Hydrogen near a hard hyperbolic hollow

Let r₁ and r₂ be the distances from z = −2 and z = 2 on the axis. An electron is kept to r₁ − r₂ > 1, with ψ = 0 on the boundary and H = −½∇² − 1/r₂, in atomic units. Enclose E, the lowest level with L_z = 2, in the 3D continuum.

Bounds are rounded outwards (lower ones down, upper ones up), as are the least and greatest ratios before they are added. Gaps come from the printed numbers.

Removing the wall gives E ≥ −1/18.

With ξ, η = (r₁ ± r₂)/4 and ψ = (x + iy)² f(ξ)g(η), 2r₁r₂(H − ε)ψ/ψ = α(ξ) + β(η), where
  αf = (1 − ξ²)f″ − 6ξf′ − (8εξ² + 4ξ)f,
  βg = (η² − 1)g″ + 6ηg′ + (8εη² − 4η)g.
For positive f and g that vanish at the wall, min α + min β ≥ 0 proves E ≥ ε, and max α + max β ≤ 0 proves E ≤ ε, since (H − ε)ψ/ψ then has one sign (Barta). Write ε = −p²/8. Put t = (ξ − 1)/(ξ + 1) in f and η = 1 − 0.75t in g, with derivatives in t from now on. The form f = e^(−pξ)(ξ + 1)^σ u(t), with σ = 2/p − 3, keeps α bounded. When a quotient's numerator and denominator are expanded in t^j(1 − t)^(n − j), it is a weighted mean of the ratios of their coefficients.

At p = 0.476:
  14161αu = −(14161t − 28322t² + 14161t³)u″ − (42483 − 21250.544t − 48195t²)u′ − (64042.641264 + 54483t)u,
  u = 1 + t,
  α = (−106525.641264 − 97275.097264t − 6288t²)/[14161(1 + t)],
  with ratios −106525.641264/14161 ≈ −7.522, −310326.379792/42483 ≈ −7.305, −210088.738528/28322 ≈ −7.418.
  3βg = −(8t − 3t²)g″ − (24 − 18t)g′ − (12.679728 − 10.019592t + 0.382347t²)g, and a finite β needs g″(1) = −(6/5)g′(1),
  g = (1 − t)(59 − 28t + 5t² − t³) = 59 − 87t + 33t² − 6t³ + t⁴,
  β = (1339.896048 − 643.811688t + 149.494311t² − 34.516596t³ − 11.931327t⁴ + 0.382347t⁵)/[3(59 − 28t + 5t² − t³)],
  with ratios 1339.896048/177 ≈ 7.570, 6055.668552/801 ≈ 7.560, 10973.208039/1449 ≈ 7.573, 9950.056689/1308 ≈ 7.607, 4491.751902/588 ≈ 7.639, 799.513095/105 ≈ 7.614.
Since −7.53 + 7.56 > 0, E ≥ −0.028322.

At p = 0.47:
  2209αu = −(2209t − 4418t² + 2209t³)u″ − (6627 − 3024.92t − 7755t²)u′ − (10437.6519 + 9027t)u,
  u = 3 + 4t,
  α = (−57820.9557 − 56731.9276t − 5088t²)/[2209(3 + 4t)],
  with ratios −57820.9557/6627 ≈ −8.725, −172373.839/22090 ≈ −7.803, −119640.8833/15463 ≈ −7.737.
  12βg = −(32t − 12t²)g″ − (96 − 72t)g′ − (50.6508 − 39.9762t + 1.491075t²)g,
  g = (1 − t)(17 − 8t + t²) = 17 − 25t + 9t² − t³,
  β = (1538.9364 − 619.1982t − 107.808675t² + 51.9048t³ − 1.491075t⁴)/[12(17 − 8t + t²)],
  with ratios 1538.9364/204 ≈ 7.544, 5536.5474/720 ≈ 7.690, 7268.215125/948 ≈ 7.667, 4134.43845/552 ≈ 7.490, 862.34325/120 ≈ 7.186.
Since −7.73 + 7.69 < 0, E ≤ −0.027612.

Polynomials fitted to flatten α and β do better, and are checked exactly. Numerical solutions guide the fits and each ε. The ranges are taken at ε ≈ E, and gaps are relative to the free level's binding 1/18.
degree | range of α | range of β | lower | upper | relative gap | seconds
2 | 0.0028 | 1.4 | −0.0298 | −0.0268 | 0.054 | 0.09
3 | 1.2e-5 | 0.25 | −0.02835 | −0.02788 | 0.0085 | 0.1
4 | 2.0e-7 | 0.020 | −0.027984 | −0.027947 | 6.7e-4 | 0.1
6 | 8.1e-10 | 5.9e-4 | −0.0279662 | −0.0279651 | 2.0e-5 | 0.2
8 | 9.7e-12 | 1.3e-5 | −0.027965668 | −0.027965643 | 4.5e-7 | 0.2
α and β approach the separation constants −7.587 and 7.587 (uncertified).

Scaling the wall and both foci together:
nucleus's z | lower | upper
1.4 | −0.026570 | −0.026569
1.8 | −0.027483 | −0.027482
2 | −0.027966 | −0.027965
2.8 | −0.030081 | −0.030080